Order of two Bloch levels at k = (1/2, 1/2, 0) in a body-centred orthorhombic lattice with space group Immm

A particle in the infinite continuum has H = −∇² + V, with

V = −0.6 C₁ − 0.4 C₂ − 0.8 C₃
C₁ = cos y cos z
C₂ = cos 2z
C₃ = cos x cos y

The coordinates are the phases bᵢ·r of the conventional cell's reciprocal basis, so ∇² = ∂x² + 1.5∂y² + 0.5∂z², with energies in units of ħ²b₁²/2m. Reciprocal vectors G = (h, j, l) have integer entries with h + j + l even, and |G|² = h² + 1.5j² + 0.5l².

At Bloch vector k = (1/2, 1/2, 0), sector A is even under (x, y, z) → (x, y, −z), and odd under (−x, −y, z). Sector B is even under (−x, −y, −z) and (x, y, −z). Bound their lowest levels, E_A and E_B, and Δ = E_B − E_A.

Bounds are rounded outwards (lower ones down, upper ones up). Percentages and bounds on Δ come from the printed numbers.

Term by term, V ≥ v = −(0.6×1 + 0.4×1 + 0.8×1) = −1.8.

Sector A has symmetrized waves of kinetic energy 0.625, 1.125, 2.625, …, of which eleven are needed.

function | kinetic energy t | mean square
f₁ = sin(x/2 + y/2) | 0.625 | 1/2
f₂ = sin(x/2 − y/2) cos z | 1.125 | 1/4
f₃ = sin(3x/2 − y/2) | 2.625 | 1/2
f₄ = sin(x/2 + y/2) cos 2z | 2.625 | 1/4
f₅ = sin(3x/2 + y/2) cos z | 3.125 | 1/4
f₆ = sin(x/2 − 3y/2) | 3.625 | 1/2
f₇ = sin(x/2 + 3y/2) cos z | 4.125 | 1/4
f₈ = sin(x/2 − y/2) cos 3z | 5.125 | 1/4
f₉ = sin(3x/2 + 3y/2) | 5.625 | 1/2
f₁₀ = sin(x/2 − 3y/2) cos 2z | 5.625 | 1/4
f₁₁ = sin(3x/2 − 3y/2) cos z | 6.125 | 1/4

C₁f₁ = (1/2) f₂ + (1/2) f₇
C₂f₁ = f₄
C₃f₁ = −(1/4) f₁ + (1/4) f₃ − (1/4) f₆ + (1/4) f₉
Vf₁ = 0.2 f₁ − 0.3 f₂ − 0.2 f₃ − 0.4 f₄ + 0.2 f₆ − 0.3 f₇ − 0.2 f₉
C₁f₂ = (1/4) f₁ + (1/4) f₄ + (1/4) f₆ + (1/4) f₁₀
C₂f₂ = (1/2) f₂ + (1/2) f₈
C₃f₂ = −(1/4) f₂ + (1/4) f₅ − (1/4) f₇ + (1/4) f₁₁
Vf₂ = −0.15 f₁ − 0.15 f₄ − 0.2 f₅ − 0.15 f₆ + 0.2 f₇ − 0.2 f₈ − 0.15 f₁₀ − 0.2 f₁₁

So f₁ has energy θ = 0.625 + 0.2 = 0.825, and squared couplings (after normalization) w₂ = 0.3²/2 = 0.045, w₃ = 0.2² = 0.04, w₄ = 0.4²/2 = 0.08, w₆ = 0.2² = 0.04, w₇ = 0.3²/2 = 0.045 and w₉ = 0.2² = 0.04. Orthogonal to f₁ and f₂, H ≥ t + v ≥ 2.625 − 1.8 = 0.825. So E = 0.37 is a lower bound if the Schur complement of H − E on f₁ and f₂ is nonnegative. Each other function lowers that by at most the product of its couplings over t + v − E, which leaves 1/2 × [[a, b], [b, c]], with
a = 0.455 − 0.12/0.455 − 0.04/1.455 − 0.045/1.955 − 0.04/3.455 ≥ 0.129
c = 0.3775 − 0.01125/0.455 − 0.02/0.955 − 0.0225/1.455 − 0.02/1.955 − 0.02/2.955 − 0.01125/3.455 − 0.02/3.955 ≥ 0.291
|b| = |−0.15 − 0.03/0.455 + 0.03/1.455 + 0.03/1.955| ≤ 0.18
As a > 0 and ac ≥ b², E_A ≥ 0.37. From above, f₁ + u f₂ has energy (0.825 − 0.3 u + 0.5625 u²)/(1 + 0.5 u²), and u = 0.73 gives E_A ≤ 0.72.

Sector B starts at t = 0.625, 1.125, 2.625, …, of which eleven are needed.

function | t | mean square
g₁ = cos(x/2 + y/2) | 0.625 | 1/2
g₂ = cos(x/2 − y/2) cos z | 1.125 | 1/4
g₃ = cos(3x/2 − y/2) | 2.625 | 1/2
g₄ = cos(x/2 + y/2) cos 2z | 2.625 | 1/4
g₅ = cos(3x/2 + y/2) cos z | 3.125 | 1/4
g₆ = cos(x/2 − 3y/2) | 3.625 | 1/2
g₇ = cos(x/2 + 3y/2) cos z | 4.125 | 1/4
g₈ = cos(x/2 − y/2) cos 3z | 5.125 | 1/4
g₉ = cos(3x/2 + 3y/2) | 5.625 | 1/2
g₁₀ = cos(x/2 − 3y/2) cos 2z | 5.625 | 1/4
g₁₁ = cos(3x/2 − 3y/2) cos z | 6.125 | 1/4

C₁g₁ = (1/2) g₂ + (1/2) g₇
C₂g₁ = g₄
C₃g₁ = (1/4) g₁ + (1/4) g₃ + (1/4) g₆ + (1/4) g₉
Vg₁ = −0.2 g₁ − 0.3 g₂ − 0.2 g₃ − 0.4 g₄ − 0.2 g₆ − 0.3 g₇ − 0.2 g₉
C₁g₂ = (1/4) g₁ + (1/4) g₄ + (1/4) g₆ + (1/4) g₁₀
C₂g₂ = (1/2) g₂ + (1/2) g₈
C₃g₂ = (1/4) g₂ + (1/4) g₅ + (1/4) g₇ + (1/4) g₁₁
Vg₂ = −0.15 g₁ − 0.4 g₂ − 0.15 g₄ − 0.2 g₅ − 0.15 g₆ − 0.2 g₇ − 0.2 g₈ − 0.15 g₁₀ − 0.2 g₁₁

Here θ = 0.625 − 0.2 = 0.425, and w₂ = 0.3²/2 = 0.045, w₃ = 0.2² = 0.04, w₄ = 0.4²/2 = 0.08, w₆ = 0.2² = 0.04, w₇ = 0.3²/2 = 0.045 and w₉ = 0.2² = 0.04. Keeping g₁ and g₂, with E = 0.04 below 2.625 − 1.8:
a = 0.385 − 0.12/0.785 − 0.04/1.785 − 0.045/2.285 − 0.04/3.785 ≥ 0.179
c = 0.3425 − 0.01125/0.785 − 0.02/1.285 − 0.0225/1.785 − 0.02/2.285 − 0.02/3.285 − 0.01125/3.785 − 0.02/4.285 ≥ 0.277
|b| = |−0.15 − 0.03/0.785 − 0.03/1.785 − 0.03/2.285| ≤ 0.219
As a > 0 and ac ≥ b², E_B ≥ 0.04. From above, g₁ + u g₂ has energy (0.425 − 0.3 u + 0.3625 u²)/(1 + 0.5 u²), and u = 0.73 gives E_B ≤ 0.32.

So far −0.68 ≤ Δ ≤ −0.05, which already puts B lower. Now let P project on a sector's n functions of least kinetic energy, listed above or not. Ritz's upper bound ignores the rest. Schur's lower bound keeps the couplings to them, but lowers V to −1.8 among them. Aronszajn's lowers W = V + 1.8 ≥ 0 to WP(PWP)⁻¹PW, and also bounds the second level, which Temple's inequality needs.

sector | n | Ritz (upper) | Schur | Aronszajn | Temple | (upper − best lower)/splitting | time
A | 1 | 0.83 | −0.71 | −0.69 | no bound | 344% | 4 ms
A | 4 | 0.652 | 0.604 | 0.606 | 0.387 | 10% | 4 ms
A | 9 | 0.637 | 0.621 | 0.621 | 0.529 | 3.6% | 4 ms
A | 21 | 0.626257 | 0.626155 | 0.626157 | 0.624489 | 0.023% | 5 ms
A | 47 | 0.62617027 | 0.62616977 | 0.62616977 | 0.62615445 | 0.00011% | 12 ms
B | 1 | 0.43 | −0.72 | −0.69 | no bound | 253% | 4 ms
B | 4 | 0.26 | 0.13 | 0.14 | −0.25 | 27% | 4 ms
B | 9 | 0.197 | 0.178 | 0.179 | 0.075 | 4.1% | 4 ms
B | 21 | 0.18431 | 0.18385 | 0.18387 | 0.17778 | 0.099% | 5 ms
B | 47 | 0.1839250 | 0.1839234 | 0.1839235 | 0.1838836 | 0.00034% | 8 ms

Hence −0.44224677 ≤ Δ ≤ −0.44224477, and B is lower. Among all the levels at this k (uncertified), E_A is band 2 and E_B is band 1.

First-order perturbation theory gives Δ = −0.4. Second order gives 0.825 − 0.045/0.5 − 0.12/2 − 0.04/3 − 0.045/3.5 − 0.04/5 ≈ 0.6408 for A, which is provably too high, by about 3.3% of |Δ|. For B it gives 0.425 − 0.045/0.5 − 0.12/2 − 0.04/3 − 0.045/3.5 − 0.04/5 ≈ 0.2408, which is provably too high, by about 13% of |Δ|.

Against E_B ≈ 0.18392, at n = 9 the Ritz value, 0.19698, is 0.01306 too high and the Schur bound, 0.17853, is 0.00539 too low. The omitted part of the state has mean kinetic energy 5.9 and mean potential −0.3 (uncertified), where the bound assumes −1.8. Giving every omitted function the least of their kinetic energies, 5.625, makes the Schur bound 0.17691, which multiplies its error by 1.3.